A moment bootstrap for the Kondo lattice model on the two-leg ladder at n = 1

Spin-½ electrons move on an infinite one-dimensional lattice with sites A and B in each cell. Each site i also has a localized spin ½, labelled i′. Each cell's bonds, with the far end's cell offset in brackets, are of two types:
  α (legs): A–A(1), B–B(1), with t = 1
  β (rungs): A–B, with t = 0.7
Each site has three bonds.

  H = −Σ_bonds t T_ij + Σ_sites J_K S_i·S_i′,

with T_ij = Σ_σ (c†_iσ c_jσ + h.c.), q_i = n_i − 1 and S_i the spin at i. Here J_K = −4. There is n = 1 electron per site, and e is the ground-state energy per site. Which families of operators raise the lower bound on e most?

Bounds on e are rounded outwards (lower ones down, upper ones up), and a tiny safety margin can shift even round values. Gaps and percentages come from the rounded bounds.

For any operators O_a, the matrix ⟨O_a† O_b⟩ is positive semidefinite. The expectation values (moments) of a ground state averaged over the symmetries of H, particle–hole included, obey this. So the least energy of all symmetric moments that do, and that have the given density, is a lower bound, which a sum of squares certifies. Sites are named by position, so B1 is site B of cell 1. The equation of motion
  [c↑(A1), H] = −[c↑(A0) + c↑(A2)] − 0.7 c↑(B1) − 2(S(A1′)·σ c(A1))↑
suggests which O to try, with σ the Pauli matrices.

Positive density matrices on single bonds, kept throughout, give e ≥ −3.0156. At that optimum the amplitudes g = ⟨c†_i↑ c_j↑⟩ around the unprimed orbital of a site have Σg² = 3 × 0.4661² ≈ 0.652, above Pauli's limit ⟨n↑⟩(1 − ⟨n↑⟩) = 0.500 × 0.500 ≈ 0.250. Operators are taken from windows: those of radius 0 to 2, counted in bonds, around the sites A0 A1 hold 2, 6 and 10 sites. Taking as O every c_i and c†_i in the largest window gives −2.2714. That optimum has Σg² = 2 × 0.316² + 0.116² ≈ 0.213. The orbital is empty, spin up, spin down or doubly occupied with probabilities 0.076, 0.424, 0.424 and 0.076, for which Cauchy–Schwarz allows 0.424(√0.076 + √0.076)² ≈ 0.129, so no state has these moments. Adding b_iσ = (2n_i,−σ − 1)c_iσ and S_i′ c_i gives −1.9105. With windows of radius 0, 1 and 2 this bound is −3.0156, −2.0016 and −1.9105.

Upper bounds come from trial states. Uncorrelated sites, filled at random so as to minimize just the on-site terms, have energy −1. A Fermi sea among frozen local spins (hardly any net spin) gives e ≤ −1.7604. Matrix-product states of bond dimension 16, 40 and 100 give e ≤ −1.7031, −1.7881 and −1.7967. A gap is the distance from a lower bound to −1.7967, relative to the energy −1 + 1.7967 = 0.7967 gained over the uncorrelated sites.

Each round now tries every remaining family and keeps the best. One-site operators fill the window of radius 2, and the others that of radius 1, which has 6 bonds. Here a pair i, j is a bond; a triple i, j, k is any three connected sites; l is two bonds from i. Adjoints and all spin components are included, and an index may be primed. A ground state also has ⟨[H, O]⟩ = 0, which is tried for number-conserving O of low degree whose equation needs no new moments. Each entry is the rise of the rounded lower bound, in percent of the distance 0.1138 from −1.9105 to the upper bound, and 0 stands for anything under 0.05.
family | new moments at first | round 1 | round 2 | round 3 | round 4 | round 5 | round 6
{n_i, n_i², S_i S_i′, S_i, c†_i c_j} | 123 | 0.4 | 0.2 | 0 | 0 | 0 | 0
{c_i c_i, c_i c_j} | 22 | 0.4 | 0.2 | 0 | 0 | 0.1 | 0
q_i c_j | 39 | 2.5 | 1.4 | 0.8 | kept | kept | kept
S_i c_j | 146 | 14.5 | kept | kept | kept | kept | kept
c†_i c_j c_j | 38 | 1.2 | 1.2 | 0.8 | 0.6 | 0.7 | kept
S_i b_j | 146 | 6.2 | 5.6 | kept | kept | kept | kept
c†_i c_j c_k | 299 | 0.2 | 1.9 | 0.6 | 0.9 | kept | kept
q_i q_j c_k | 192 | 0 | 0 | 0 | 0 | 0 | 0
c†_i c_l | 36 | 0 | 0 | 0 | 0 | 0 | 0
⟨[H, O]⟩ = 0 | 0 | no equations | 0 | 0 | 0.2 | 0.4 | 0.4
Once S_i c_j is in, the gain from c†_i c_j c_k grows from 0.2% to 1.9%. Most of what c†_i c_j c_k offered in round 2 is also supplied by S_i b_j.

In the ladder each row adds to those above it. The last columns are some uncertified means at one optimum. Sums and limits use their unrounded values.
added | moments | largest matrix | seconds for this solve alone | lower bound | gap | S_i·S_i′ | T_ij on α | T_ij on β | Σg² | its Cauchy–Schwarz limit
bonds only | 48 | 10 | <0.1 | −3.0156 | 153% | 0.125 | 1.864 | 1.864 | 0.652 | 0.243
c_i | 52 | 10 | <0.1 | −2.2714 | 60% | 0.211 | 1.264 | 0.463 | 0.213 | 0.129
{b_i, S_i′ c_i} | 76 | 30 | <0.1 | −1.9105 | 14% | 0.167 | 1.077 | 0.470 | 0.159 | 0.218
S_i c_j | 222 | 54 | 0.1 | −1.8940 | 12% | 0.162 | 1.086 | 0.455 | 0.160 | 0.223
S_i b_j | 438 | 78 | 0.3 | −1.8876 | 11% | 0.160 | 1.085 | 0.459 | 0.160 | 0.223
q_i c_j | 523 | 90 | 0.3 | −1.8867 | 11% | 0.160 | 1.085 | 0.458 | 0.160 | 0.223
c†_i c_j c_k | 1078 | 138 | 1 | −1.8857 | 11% | 0.160 | 1.085 | 0.458 | 0.160 | 0.224
c†_i c_j c_j | 1174 | 150 | 2 | −1.8849 | 11% | 0.160 | 1.086 | 0.458 | 0.160 | 0.224
⟨[H, O]⟩ = 0 | 1174 | 150 | 2 | −1.8845 | 11% | 0.161 | 1.083 | 0.453 | 0.160 | 0.223
all the others at once | 1684 | 174 | 4 | −1.8830 | 11% | 0.160 | 1.084 | 0.450 | 0.160 | 0.223
A spin with three neighbours has Σ_j S_i·S_j ≥ −1.25. In the row 'c_i', the unprimed orbital of a site holds a spin with probability 0.848, which allows −1.060, yet the sum is −1.089. The later rows respect this to 0.01 on that orbital.

From the bound −1.8845 after round 6, leaving out {b_i, S_i′ c_i} costs 0.1077; c_i costs 0.0980; S_i c_j costs 0.0170; S_i b_j costs 0.0033; c†_i c_j c_k costs 0.0012; q_i c_j costs 0.0009; c†_i c_j c_j costs 0.0008; ⟨[H, O]⟩ = 0 costs 0.0004.

The gap 0.0863 of the best bound splits among the terms of H by the difference of their uncertified means:
term | coefficient per site | mean in the bound | in the best trial state | part of the gap
S_i·S_i′ | −4 | 0.1604 | 0.1650 | −0.018
T_ij on α bonds | −1 | 1.0840 | 0.9788 | 0.105
T_ij on β bonds | −0.35 | 0.4498 | 0.4519 | −0.001

Result: −1.8830 ≤ e ≤ −1.7967, a gap of 11%. The best mean-field energy found, −1.7604, is too high by 0.0363 to 0.1226.